Boundary terms in a cluster bound for the t–J–V model on the two-leg ladder at n = 3/8

Spin-½ electrons move on an infinite one-dimensional lattice with sites A and B in each cell, and the operators c are projected so that no site is doubly occupied. Each cell's bonds, with the far end's cell offset in brackets, are of two types:
  α (legs): A–A(1), B–B(1)
  β (rungs): A–B
Each site has three bonds.

  H = Σ_bonds [−t T_ij + V n_i n_j + J(S_i·S_j − (1/4) n_i n_j)],

with T_ij = Σ_σ (c†_iσ c_jσ + h.c.), n_i = n_i↑ + n_i↓ and S_i the spin at i. Here t = 1, V = 0.5 and J = 1. There are n = 3/8 electrons per site, or 3/4 per cell, and e is the ground-state energy per site.

Take the cluster A0 B0 A1 B1 A2 B2, with sites numbered 1 to 6 in that order. Sites are named by position, so B1 is site B of cell 1. Which equalities between the means of equivalent operators raise its lower bound on e most, starting from equal weights?

Bounds are rounded outwards (lower ones down, upper ones up). Gaps and percentages come from the printed numbers.

Averaging a ground state over the lattice's symmetries keeps its energy and gives equivalent terms equal means. All sites are equivalent. So if a cluster operator h has the same total coefficient, for each type of term, as one cell of H − μ Σ n_i, then 2e − 0.75μ = ⟨h⟩, which is at least the lowest level λ of h over all sectors of particle number and Sᶻ. Each bound has its own best μ, and a cluster's means refer to a mixture of the lowest states of h with the right density. The cluster has the bonds α 13 24 35 46, β 12 34 56. Equal weights give
  h = −0.5(T_13 + T_24 + T_35 + T_46) − (1/3)(T_12 + T_34 + T_56) + 0.5(S_1·S_3 + S_2·S_4 + S_3·S_5 + S_4·S_6) + 0.125(n_1 n_3 + n_2 n_4 + n_3 n_5 + n_4 n_6) + (1/3)(S_1·S_2 + S_3·S_4 + S_5·S_6) + (1/12)(n_1 n_2 + n_3 n_4 + n_5 n_6) − μ[(1/3)(n_1 + n_2 + n_3 + n_4 + n_5 + n_6)],
and e ≥ −0.8977 at μ ≈ −0.21. The largest sector has 90 states. Some of the means that should agree are (uncertified)
  S_1·S_2 −0.047, S_3·S_4 −0.116;
  n_1 n_2 0.064, n_3 n_4 0.155;
  n_1 0.343, n_3 0.439.

Upper bounds come from trial states. Uncorrelated sites, filled at random, have energy 27/512. A Fermi sea with one fixed spin direction on each site (a net spin of 0.19 per site) gives e ≤ −0.6101. Matrix-product states of bond dimension 16, 40 and 100 give e ≤ −0.7820, −0.7885 and −0.7898. A gap is the distance from a lower bound to −0.7898, relative to the energy 27/512 + 0.7898 ≈ 0.8425 gained over the uncorrelated sites.

If operators F and G are equivalent in the lattice, a multiple of F − G may be added to h, and the best one forces ⟨F⟩ = ⟨G⟩. Below, operators are averaged over the permutations generated by (1 2)(3 4)(5 6) and (1 5)(2 6). We write S_ij = ½ c†_i σ c_j + h.c. (σ being the Pauli matrices). For the five types of operator whose means disagree most, among simple ones on up to three orbitals, imposing just the most violated relation gives
  n_3 − n_1, with mean 0.096: e ≥ −0.8909;
  n_3 n_4 − n_1 n_2, with mean 0.091: e ≥ −0.8878;
  n_3 T_24 − n_1 T_24, with mean 0.082: e ≥ −0.8887;
  S_1·S_2 − S_3·S_4, with mean 0.069: e ≥ −0.8879;
  S_1·S_24 − S_3·S_24, with mean 0.064: e ≥ −0.8889.
Each step below makes such trials and keeps the best, reoptimizing all coefficients. An arrow is a translation, and ~ another symmetry.
step | F | G | their sites | ⟨F⟩, ⟨G⟩ before | both after | lower bound | its rise as a share of the starting gap
1 | n_3 n_4 | n_1 n_2 | A1 B1 → A0 B0 | 0.155, 0.064 | 0.092 | −0.8878 | 9.2%
2 | n_3 T_12 | n_1 T_34 | A1 A0 B0 ~ A0 A1 B1 | 0.167, 0.164 | 0.164 | −0.8876 | 0.2%
3 | n_3 T_24 | n_1 T_24 | A1 B0 B1 ~ A0 B0 B1 | 0.190, 0.186 | 0.187 | −0.8873 | 0.3%
4 | T_12 | T_34 | A0 B0 → A1 B1 | 0.538, 0.530 | 0.535 | −0.8872 | 0.1%
5 | n_3 | n_1 | A1 → A0 | 0.380, 0.372 | 0.375 | −0.8841 | 2.9%

Steps 2 and 3 bring in operators that h did not contain. Rounded to three decimals, the final certificate, at μ = −0.364, adds to h
  −0.67(n_3 n_4 − n_1 n_2) − 0.2(n_3 T_12 − n_1 T_34) − 0.102(n_3 T_24 − n_1 T_24) + 0.633(T_12 − T_34) + 1.25(n_3 − n_1).
With 0, 1, 2, … electrons the lowest levels are about 0.00, −0.92, −1.495, −1.495, −1.480, −0.63, 0.15. The proved minimum gives e ≥ [−1.4952 − 0.364 × 0.75]/2 = −0.8841.

Optimizing the weights of H's terms imposes 4 relations and gives −0.8842. Whole families add to that:
family | more relations | lower bound | share of that gap closed
+ S_k·S_ij | 3 | −0.8840 | 0.2%
+ n_k S_i·S_j | 3 | −0.8840 | 0.2%
+ n_k T_ij | 3 | −0.8841 | 0.1%
+ the families on up to three orbitals together | 10 | −0.8838 | 0.4%
The single families' largest mismatches at the optimized weights are S_1·S_23 −0.096 against S_3·S_14 −0.098; n_1 S_2·S_3 −0.0004 against n_3 S_1·S_4 −0.001; n_1 T_34 0.169 against n_3 T_12 0.167.
The family n_k n_i n_j, with one relation, gains next to nothing alone and has no row. The last row took 0.1 s from a warm start, and the five chosen relations reach 98% of its gain over their starting point.

The gap 0.0940 of the best bound splits among the terms of H by the difference of their uncertified means:
term | coefficient per site | mean in the bound | in the best trial state | part of the gap
T_ij on α bonds | −1 | 0.571 | 0.477 | 0.094
S_i·S_j on α bonds | 1 | −0.037 | −0.032 | 0.005
n_i n_j on α bonds | 0.25 | 0.072 | 0.091 | 0.005
T_ij on β bonds | −0.5 | 0.543 | 0.567 | −0.012
S_i·S_j on β bonds | 0.5 | −0.066 | −0.061 | 0.003
n_i n_j on β bonds | 0.125 | 0.089 | 0.082 | −0.001

Result: −0.8838 ≤ e ≤ −0.7898, a gap of 11%. The lower bound comes from adding the families on up to three orbitals together, by a separate certificate that is not shown. The best mean-field energy found, −0.6101, is too high by 0.1797 to 0.2737.